Free energy of the spin-½ Ising ferromagnet in a tilted field on the pyrochlore lattice with two types of bond at T = 2

The infinite pyrochlore lattice has sites A, B, C and D in each cell (x,y,z). With a bare letter meaning cell 0, the bonds of type 1 are the translates of A–C, A–C(0,−1,0), A–D, A–D(0,0,−1), B–C, B–C(1,−1,0), B–D and B–D(1,0,−1); those of type 2 are the translates of A–B, A–B(−1,0,0), C–D and C–D(0,1,−1). Each site has Pauli matrices X, Y, Z, and H is the sum of −ZᵢZⱼ over bonds of type 1, −(1/2) ZᵢZⱼ over bonds of type 2 and −2 Xᵢ − 2 Zᵢ over sites. Bound f = −T ln tr e^(−H/T) per site.

Bounds are rounded outwards (lower ones down, upper ones up). Gaps and their scale Δ come from the printed numbers, and Δ is rounded up.

Cover the lattice with copies of a tile of N sites. The product of their Gibbs states gives Nf ≤ −T ln tr e^(−H_tile/T) + ⟨cut bonds⟩ (Gibbs–Bogoliubov). For a lower bound, put bonds related by H's symmetries in one class, and divide each coupling in the tile by the share of its class that the tiles keep. H is then the mean of that tiling's symmetric images, and as f is concave in H, Nf is at least the scaled tile's free energy.

The tile 1 = A, 2 = B, 3 = C, 4 = D has these levels.
−14.749, −6.318, −5.433 (×2), −5.107, −1.149, 0.496 (×2), 1, 1.402, 2.173, 4.029, 5.936 (×2), 6.705, 10.014
With them unrounded, the trace is e^(7.374) + e^(3.16) + 2e^(2.72) + e^(2.55) + e^(0.57) + … ≈ 1666, and the cut bonds add −3.843, so f ≤ −4.6698. Scaling 1–2, 1–3, 2–3, 1–4, 2–4, 3–4 by 2 makes the trace e^(9.57093) + e^(3.26) + 2e^(2.63) + e^(2.40) + e^(1.89) + … ≈ 14416, so f ≥ −4.7881.

These are the bounds from the tiles found to keep the most squared coupling, with times that leave out that search.
N | bonds kept | f ≥ | f ≤ | time
4 | 6 of 12 | −4.7881 | −4.6698 | 0.02 s
8 | 13 of 24 | −4.7906 | −4.6959 | 0.1 s

Now order the sites by z, then y, then x, then letter. Give each a shield, a few earlier sites, and let h be its bonds to earlier sites plus its field. By strong subadditivity, f is at least the mean over sites of ⟨h⟩ − T[S(site and shield) − S(shield)]. Each term alone is at least −T ln λmax(R), where R is e^(−h/T) traced over the site.
A has the earlier neighbours B(−1,0,0), C(0,−1,0), D(0,0,−1), and R has eigenvalues 3.160 (×2), 3.777 (×2), 5.159 (×2), 7.638, 11.82. Its shield then grows by D(0,1,−1).
B has the earlier neighbours A, C(1,−1,0), D(1,0,−1), and R has eigenvalues 3.160 (×2), 3.777 (×2), 5.159 (×2), 7.638, 11.82. Its shield then grows by D(0,1,−1).
C has the earlier neighbours B, A, D(0,1,−1), and R has eigenvalues 3.160 (×2), 3.777 (×2), 5.159 (×2), 7.638, 11.82. Its shield then grows by D(0,2,−1).
D has the earlier neighbours C, B, A, and R has eigenvalues 3.160 (×2), 3.777 (×2), 5.159 (×2), 7.638, 11.82. Its shield then grows by D(1,−1,0).
So −(1/2) ln(11.82 × 11.82 × 11.82 × 11.82) gives f ≥ −4.94. The Markov entropy decomposition instead minimizes that mean over density matrices that agree wherever their images under H's symmetries overlap, with shields grown to k sites. Its gap to the best tiling's f ≤ −4.6959 is given relative to Δ = 3.41, the most that the best lower bound lets f lie below −T ln 2.
k | unknown averages | f ≥ | gap/Δ | time
3 | 90 | −4.7865 | 2.7% | 0.4 s
4 | 1112 | −4.7865 | 2.7% | 10 s

These are some uncertified averages in the density matrices that attain those bounds, with a dash where none of them holds the sites.
average | k = 3 | k = 4
⟨ZZ⟩ on A, C | 0.916 | 0.916
⟨ZZ⟩ on A, B | 0.916 | 0.916
⟨X⟩ on A | 0.283 | 0.283
⟨Z⟩ on A | 0.957 | 0.957
⟨ZZ⟩ on A, D(0,1,−1) | 0.918 | 0.916
⟨ZZ⟩ on B(−1,0,0), D(0,1,−1) | – | 0.916
⟨ZZ⟩ on C(0,−1,0), D(0,1,−1) | – | 0.916
⟨ZZ⟩ on D(0,0,−1), D(0,1,−1) | – | 0.916
⟨ZZ⟩ on B, D(0,2,−1) | – | 0.917

For comparison, the high-temperature series −T ln 2 − (41/8)T⁻¹ − 11T⁻² − (6383/192)T⁻³ is no bound. It is set beside the bounds on f here.
T | k = 3 ≥ | tiles ≤ | series
8 | −6.459 | −6.338 | −6.423
4 | −4.922 | −4.708 | −5.261
2 | −4.787 | −4.695 | −10.854
1 | −4.785 | −4.720 | −50.063
1/2 | −4.785 | −4.720 | −320.555